Lower bounds from smaller clusters, for charges (−1, −1, −1, −2, +5) of masses (1.5, 1.5, 1.5, 1.5, 1) in a plane

Five point charges move in a continuous plane, with H = Σ pᵢ²/2mᵢ + Σᵢ<ⱼ qᵢqⱼ/rᵢⱼ and ħ = 1. Particles 1 to 5 have charges −1, −1, −1, −2, +5 and masses 1.5, 1.5, 1.5, 1.5, 1. E is the bottom of the spectrum, at zero total momentum. No exclusion principle is imposed, as if identical particles were bosons or all had different internal states. Labels such as 15 name groups of particles. Bound E by splitting H.

Bounds are rounded outwards (lower ones down, upper ones up), with each ν in the sums over pairs rounded down. Gaps, and percentages of them, come from the printed numbers.

If H is split into pieces, E is at least the sum of their ground energies. An attraction −g/r with kinetic energy νk²/2, where the momentum k is conjugate to the separation, has the ground energy −2g²/ν. An isolated pair has ν = 1/mᵢ + 1/mⱼ:
attracting pairs | g | ν | energy alone
15, 25, 35 | 5 | 5/3 | −30
45 | 10 | 5/3 | −120

Drop the repulsions (12, 13, 14, 23, 24, 34) and divide each particle's kinetic energy equally among its attractions. Rounded down, the pairs get ν₁₅ = ν₂₅ = ν₃₅ = ν₄₅ = 11/12, so E ≥ −2[3 × 25/(11/12) + 100/(11/12)] ≥ −381.82. Better, particle 5 gives 0.07 to 15, 0.06 to 25, 0.07 to 35 and 0.8 to 45. Then ν₁₅ = ν₃₅ = 0.7366; ν₂₅ = 0.7266; ν₄₅ = 22/15, and E ≥ −2[2 × 25/0.7366 + 25/0.7266 + 100/(22/15)] ≥ −340.94.

At zero total momentum p₁ can be eliminated, and any combination Σcₙpₙ with cⱼ − cᵢ = 1 (and c₁ = 0) is conjugate to the separation of i and j. A semidefinite program picks
k₁₅ = 0.74p₂ + 0.74p₃ + 0.82p₄ + p₅, ν₁₅ = 1.207
k₂₅ = −0.74p₂ + 0.08p₄ + 0.26p₅, ν₂₅ = 1.207
k₃₅ = −0.74p₃ + 0.08p₄ + 0.26p₅, ν₃₅ = 1.207
k₄₅ = −0.57p₄ + 0.43p₅, ν₄₅ = 1.545
To three decimals, Σνk² is 1.322p₂² + 1.322p₃² + 1.329p₄² + 1.656p₅² + 1.322p₂·p₃ + 1.322p₂·p₄ + 1.322p₂·p₅ + 1.322p₃·p₄ + 1.322p₃·p₅ + 1.323p₄·p₅, and twice the kinetic energy is 1.333p₂² + 1.333p₃² + 1.333p₄² + 1.667p₅² + 1.333p₂·p₃ + 1.333p₂·p₄ + 1.333p₂·p₅ + 1.333p₃·p₄ + 1.333p₃·p₅ + 1.333p₄·p₅. Unrounded, the latter minus the former is positive semidefinite. So E ≥ −2[3 × 25/1.207 + 100/1.545] ≥ −253.73.

A triple can also keep part of a repulsion. Each takes a positive part of the kinetic form, which fixes its three ν (rounded here, with their shares of the isolated values; the rest of each is spent in triples that lack that pair). Its energy is at least inf (hφ)/φ for its Hamiltonian h and any φ > 0 (Barta). Here log φ is a polynomial of 255 terms in compactified distances, and Bernstein expansions verify the infimum. With optimized shares:
125 (and likewise 135, 235): potential −1.175/r₁₅ − 1.175/r₂₅ + 1/r₁₂, with ν₁₅ = 0.3703 (22%), ν₂₅ = 0.3703 (22%), ν₁₂ = 0.2050 (15%). Its pair 15 alone would have −7.457, and the triple is above −9.397.
145 (and likewise 245, 345): potential −2.65/r₁₅ − (10/3)/r₄₅ + 2/r₁₄, with ν₁₅ = 0.6977 (42%), ν₄₅ = 0.5505 (33%), ν₁₄ = 0.3572 (27%). Its pair 45 alone would have −40.37, and the triple is above −44.734.
So E ≥ −3 × 9.397 − 3 × 44.734 ≥ −162.40.

From above, 300 correlated Gaussians give E ≤ −155.33, in ball arithmetic. Relative to that energy:
pieces | E ≥ | gap | seconds
pairs, equal shares | −381.82 | 146% | –
pairs, tuned shares | −340.94 | 119% | –
pairs, mixed momenta | −253.73 | 63% | 0.02
triples | −162.40 | 4.6% | 83
Thus −162.40 ≤ E ≤ −155.33, from the row for triples. Triples close 93% of the gap that pairs leave.

The rest is uncertified. The triples' own trial energies add up to −161.12, so up to about 18% of their gap comes from bounding them, and the rest from the splitting. With the repulsions dropped, the best triples would give about −248. In the Gaussian state the repulsion is 15.8 (12, 13, 23) and 46.3 (14, 24, 34), or 63% of the pairs' gap of 98.40. Each triple's mean in that state exceeds its bound. The last column is the loss, relative to |E|, of the best splitting without that triple and its copies.
triple | mean | excess, over all copies | loss without it
125 (×3) | −8.518 | 2.637 | 12%
145 (×3) | −43.260 | 4.422 | 38%

The relaxations' optimal ⟨1/r⟩, beside the Gaussian state's:
pairs | coupling | pairs' optimum | triples' optimum | Gaussians
12, 13, 23 | +1 | dropped | 4.6 | 5.28
14, 24, 34 | +2 | dropped | 7.3 | 7.72
15, 25, 35 | −5 | 16.6 | 9.9 | 9.17
45 | −10 | 25.9 | 23 | 23.5